Moment hierarchy for the spin-1/2 Heisenberg model on the star lattice with centred dodecagons, J = (1, 1, 1)

Spins 1/2 sit on the infinite star lattice with centred dodecagons. Its 2D cell has seven sites (A, B1 to B6), and B5(1,−1) is B5 shifted by (1,−1) cells. Each cell's 21 bonds form three symmetry classes:
class 1, J₁ = 1: B1–B2, B1–B3, B2–B3, B4–B5, B4–B6, B5–B6 (making triangles)
class 2, J₂ = 1: B1–B5(1,−1), B2–B4, B3–B6(1,0) (making dimers)
class 3, J₃ = 1: A–B1(0,1), A–B1(−1,1), A–B2, A–B2(0,1), A–B3, A–B3(−1,1), A–B4, A–B4(0,1), A–B5, A–B5(1,0), A–B6(1,0), A–B6(0,1) (spokes, making a connected net)
H = Σ J Sᵢ·Sⱼ counts each bond once, with ħ = 1. Bound the ground-state energy per site, e.

Bounds and proved ranges are rounded outwards (lower ends down, upper ends up), and a tiny safety margin can shift even round values. Gaps and percentages come from the printed numbers.

Let c₁, c₂, c₃ be the means of ⟨S·S⟩ over each class. Then e = (6/7)c₁ + (3/7)c₂ + (12/7)c₃. Squares give a first bound. Their four-spin terms cancel by S×S = iS, and an unbonded pair is given its extreme S·S.
Let S be A's spin, and L₃ the sum over B1(0,1), B1(−1,1), B2, B2(0,1), B3, B3(−1,1), B4, B4(0,1), B5, B5(1,0), B6(1,0), B6(0,1). For U = −5.99 S − 0.5 L₃ + iS×L₃ and V = 2.99 + S·L₃,
  0 ≤ U†·U + V² = 35.850175 + 21.95 S·L₃ + L₃².
On average S·L₃ = 12c₃ and L₃² ≤ 36 + 12c₁ + 12c₂, so 12c₁ + 12c₂ + 263.4 c₃ ≥ −71.850175.
Let S be B1's spin, and L₁ the sum over B2, B3, L₂ the spin of B5(1,−1) and L₃ the sum over A(0,−1), A(1,−1). For U = −2.35 S − 0.45 L₁ − 0.5 L₂ − 0.47 L₃ + iS×(0.9 L₁ + L₂ + 0.95 L₃) and V = 1.18 + S·(0.9 L₁ + L₂ + 0.95 L₃),
  0 ≤ U†·U + V² = 5.534275 + 6.849 S·L₁ + 7.41 S·L₂ + 7.1205 S·L₃ + 0.81 L₁² + 1.8 L₁·L₂ + 1.7055 L₁·L₃ + L₂² + 1.895 L₂·L₃ + 0.897775 L₃².
On average S·L₁ = 2c₁, S·L₂ = c₂, S·L₃ = 2c₃, L₁² = 1.5 + 2c₁, L₁·L₂ ≤ 0.5, L₁·L₃ ≤ 0.5 + 2c₃, L₂² = 0.75, L₂·L₃ = 2c₃ and L₃² ≤ 2, so 15.318 c₁ + 7.41 c₂ + 21.442 c₃ ≥ −11.047575.
Multiplying by 0.002086 and 0.05432 and adding gives e ≥ −0.74999 + R, with the remainder R = 0.00004 c₁ + 0.00103 c₂ + 0.00011 c₃ (rounded away from zero). Since c₁ ≥ −3/4, c₂ ≥ −3/4 and c₃ ≥ −3/4, R ≥ −0.00089. So e ≥ −0.7509.

Any state bounds e from above. These repeat a unit along the given cell vectors, perhaps with commuting or disjoint gates on top, so that interval arithmetic can evaluate them on the infinite lattice.
optimized unit | repeated by | e ≤
28 unentangled spins | (2,−4) (1,0) | −0.3168
28 spins with 84 commuting gates exp(−iθSᶻSᶻ), one a bond, in local axes | (2,−4) (1,0) | −0.4471
one 16-site and one 12-site cluster | (2,−2) (1,1) | −0.4576
one 16-site and one 12-site cluster joined by five 4-site gates | (2,−4) (1,0) | −0.4781

The matrix ⟨P†Q⟩ over any list of operators is positive semidefinite in every state. A ground state averaged over symmetries keeps its energy, so entries can be equated under translations and 12 point operations, and many vanish or coincide by spin symmetries and time reversal. Optimizing over the remaining entries, or moments, is a semidefinite program, whose dual certificate is verified in interval arithmetic. Lists are centred on A and B1, with 1 included, and reach is the sum of an operator's sites' distances from the centre, in bonds. For example, with A, B2, B3 as sites 0 to 2, the matrix's real part, summed over components, includes
P \ Q | S₀ | S₁ | S₂ | iS₀×S₁ | iS₀×S₂
S₀ | 3/4 | c₃ | c₃ | −c₃ | −c₃
S₁ | c₃ | 3/4 | c₁ | c₃ | 0
S₂ | c₃ | c₁ | 3/4 | 0 | c₃
iS₀×S₁ | −c₃ | c₃ | 0 | 3/8 − (1/2)c₃ | (1/2)c₁
iS₀×S₂ | −c₃ | 0 | c₃ | (1/2)c₁ | 3/8 − (1/2)c₃

rung | operators added (how many at each centre) | moments | e ≥ | relative gap to −0.4781 | uncertified c₁, c₂, c₃ | seconds
1 | Sᵢ to reach 1 (13+6) | 12 | −1.0021 | 110% | −0.32, −0.36, −0.34 | <0.1
2 | Sᵢ to reach 4 (91+95) | 136 | −0.9996 | 109% | −0.31, −0.38, −0.33 | 0.2
3 | Sᵢ·Sⱼ on bonds to reach 3 (48+34) | 248 | −0.7455 | 56% | −0.25, −0.26, −0.24 | 0.3
4 | Sᵢ×Sⱼ on bonds to reach 3 (48+34) | 466 | −0.5941 | 24% | −0.24, −0.31, −0.15 | 0.7
5 | rank-2 SᵢSⱼ on bonds to reach 3 (48+34) | 466 | −0.5941 | 24% | −0.24, −0.31, −0.15 | 0.7
6 | products of spins two steps apart to reach 2 (198+72) | 1332 | −0.5757 | 20% | −0.24, −0.35, −0.13 | 3
7 | Sᵢ to reach 5 (163+131); Sᵢ·Sⱼ on bonds to reach 4 (60+53); three-spin products to reach 2 (264+40) | 4425 | −0.5656 | 18% | −0.23, −0.32, −0.14 | 43
Rank 2 is the symmetric traceless part of the tensor product, and pairs two steps apart get all three products. Three-spin products live on connected triples, as Sᵢ(Sⱼ·Sₖ) and Sᵢ·(Sⱼ×Sₖ). The levels of a twelve-arm star require 12c₃ ≥ −3.5, but rungs 1 and 2 have −4.08 and −3.96. Rung 3 has −2.88.

Starting from rung 6's −0.5757, each group of operators is either dropped or extended by one shell, and the extensions' gains were used to choose rung 7:
operators | e ≥ if dropped | next reach (how many) | moments | e ≥ if extended
Sᵢ | −0.5961 | 5 (163+131) | 1402 | −0.5751
Sᵢ·Sⱼ on bonds | −0.5763 | 4 (60+53) | 1522 | −0.5757
Sᵢ×Sⱼ on bonds | −0.5900 | 4 (60+53) | 1709 | −0.5756
rank-2 SᵢSⱼ on bonds | −0.5757 | 4 (60+53) | 1899 | −0.5757
products of spins two steps apart | −0.5941 | 3 (270+186) | 2485 | −0.5747
three-spin products | absent | 2 (264+40) | 2725 | −0.5660
Dropping Sᵢ costs most, 0.0204 or 21% of that rung's gap. Of the extensions that were run, that of three-spin products gains most, 0.0097 or 9.9% of that rung's gap. Adding Sᵢ·Sⱼ on bonds gained 0.2541 at first, but only 0.0006 of that is lost by dropping them now.

Rung 7 raises the −0.7509 worked out above to −0.5656, with a separate certificate that isn't printed. So −0.5656 ≤ e ≤ −0.4781, which is 0.1613 to 0.2488 below the unentangled state's −0.3168. Minimizing and maximizing a mean under rung 6 and e ≤ −0.4781 bounds it too.
symmetry-averaged mean | rung 7, uncertified | best trial state | proved range
c₁ | −0.226 | −0.199 | −0.251 to −0.047
c₂ | −0.320 | −0.248 | −0.623 to 0.104
c₃ | −0.137 | −0.117 | −0.205 to −0.039
S·S on A–B1 (2 steps) | 0.093 | not run | −0.196 to 0.229
S·S on A–A(1,0) (2 steps) | 0.083 | not run | ≥ −0.205
S·S on A–B2(1,0) (3 steps) | −0.137 | not run | ≥ −0.400
S·S on A–B1(1,0) (3 steps) | 0.043 | not run | not run
S·S on A–B1(0,−1) (4 steps) | 0.094 | not run | not run

At other values of J₂, rung 6 and a state with commuting gates, its repeating unit and angles chosen afresh for each row, give these bounds, beside the rung's uncertified means:
J₂ | e ≥ | e ≤ | relative gap | c₁ | c₂ | c₃ | S·S on A–B1
0.25 | −0.5162 | −0.4167 | 24% | −0.25 | 0.01 | −0.18 | 0.11
0.5 | −0.5222 | −0.4130 | 26% | −0.25 | −0.12 | −0.16 | 0.10
0.75 | −0.5426 | −0.4293 | 26% | −0.25 | −0.26 | −0.15 | 0.10
1.25 | −0.6169 | −0.4819 | 28% | −0.23 | −0.41 | −0.11 | 0.09
1.5 | −0.6646 | −0.5256 | 26% | −0.21 | −0.47 | −0.11 | 0.08
2 | −0.7702 | −0.6474 | 19% | −0.19 | −0.51 | −0.10 | 0.07